Inner projections for two charged anyons with statistics parameter 1/4 in a trap

Two anyons in a plane gain the phase exp(iπα), α = 1/4, on exchange, and their wavefunction vanishes at contact. They have H = ½(p₁² + p₂² + r₁² + r₂²) + V in oscillator units, with V = 0.5/r at distance r. E is the lowest level with relative angular momentum −2 + α and an unexcited centre of mass.

Bounds are rounded outwards (lower ones down, upper ones up). Gaps come from the printed numbers.

Write the state as f(r) times the free r^(7/4) exp(−r²/4). On f, H = 15/4 + K + V, and means ⟨…⟩ have the weight r^(9/2) exp(−r²/2). Here Krᵏ = k rᵏ − k(k + 7/2) rᵏ⁻², so Kr = −(9/2)/r + r and Kr² = −11 + 2r². Its levels are 0, 2, 4, … ⟨Krᵏ⟩ = 0 and ⟨r⟩ = μ = √2 Γ(13/4)/Γ(11/4) ≈ 2.241535 give ⟨r⁻¹⟩ = (2/9)μ, ⟨r²⟩ = 11/2, ⟨r³⟩ = (13/2)μ, ⟨r⁴⟩ = 165/4 and ⟨r⁵⟩ = (221/4)μ.

Schwarz's inequality gives V ≥ |g⟩⟨g|/⟨g²/V⟩ for any g. Choosing g = (K − ε)f makes this weaker repulsion solvable: it lifts as many of K's levels above ε as the quadratic form G = ⟨fg⟩ + ⟨g²/V⟩ has negative directions. Try f = 1 + (1/9)r, with Kf = −(1/2)/r + (1/9)r and 1/V = r/0.5:
⟨f²⟩ = ⟨1 + (2/9)r + (1/81)r²⟩ = 1 + (2/9)μ + 11/162 = 173/162 + (2/9)μ
⟨f Kf⟩ = ⟨−(1/2)/r − 1/18 + (1/9)r + (1/81)r²⟩ = −(1/9)μ − 1/18 + (1/9)μ + 11/162 = 1/81
⟨rf²⟩ = ⟨r + (2/9)r² + (1/81)r³⟩ = μ + 11/9 + (13/162)μ = 11/9 + (175/162)μ
⟨rf Kf⟩ = ⟨−1/2 − (1/18)r + (1/9)r² + (1/81)r³⟩ = −1/2 − (1/18)μ + 11/18 + (13/162)μ = 1/9 + (2/81)μ
⟨r(Kf)²⟩ = ⟨(1/4)/r − (1/9)r + (1/81)r³⟩ = (1/18)μ − (1/9)μ + (13/162)μ = (2/81)μ.
So G ≈ 0.12304 − 2.2319ε + 7.2873ε², negative from 0.072 to 0.234. Hence E − 15/4 ≥ 0.234. This f has the exact cusp, so (K + V)f = 1/18 + (1/9)r, with mean 0.24671 and variance 0.00214. Temple's bound with the free level 2 is 0.245.

At ε = 0.245, one level must be lifted:
f = 1 + 0.091r − 0.0053r²
g = −0.4095/r − 0.1867 + 0.068705r − 0.0093015r²
⟨fg⟩ ≈ ⟨−0.4095/r − 0.22396 + 0.053886r − 0.0020598r² − 0.0012106r³ + 0.000049298r⁴⟩ ≈ −0.33409
⟨g²/V⟩ ≈ ⟨0.33538/r + 0.30581 − 0.042825r − 0.036073r² + 0.016387r³ − 0.0025562r⁴ + 0.00017304r⁵⟩ ≈ 0.33322.
G ≈ −0.00087 < 0, so E − 15/4 ≥ 0.245. Bazley's projection on 1, 2, 4, 8 and 16 of K's eigenfunctions gives 0.223, 0.2385, 0.2437, 0.24520 and 0.24556.

Building f from the first n of 1, r, r², …, with Rayleigh–Ritz in the same, encloses E − 15/4. Gaps are relative to V's shift of this level, about 0.246.
n | lower | upper | gap | time
2 | 0.24494 | 0.24571 | 0.31% | 6 ms
3 | 0.245630 | 0.245667 | 0.015% | 10 ms
4 | 0.2456627 | 0.2456650 | 0.00093% | 10 ms
6 | 0.245664874 | 0.245664886 | 4.9×10⁻⁶% | 20 ms
So 3.995664874 ≤ E ≤ 3.995664886.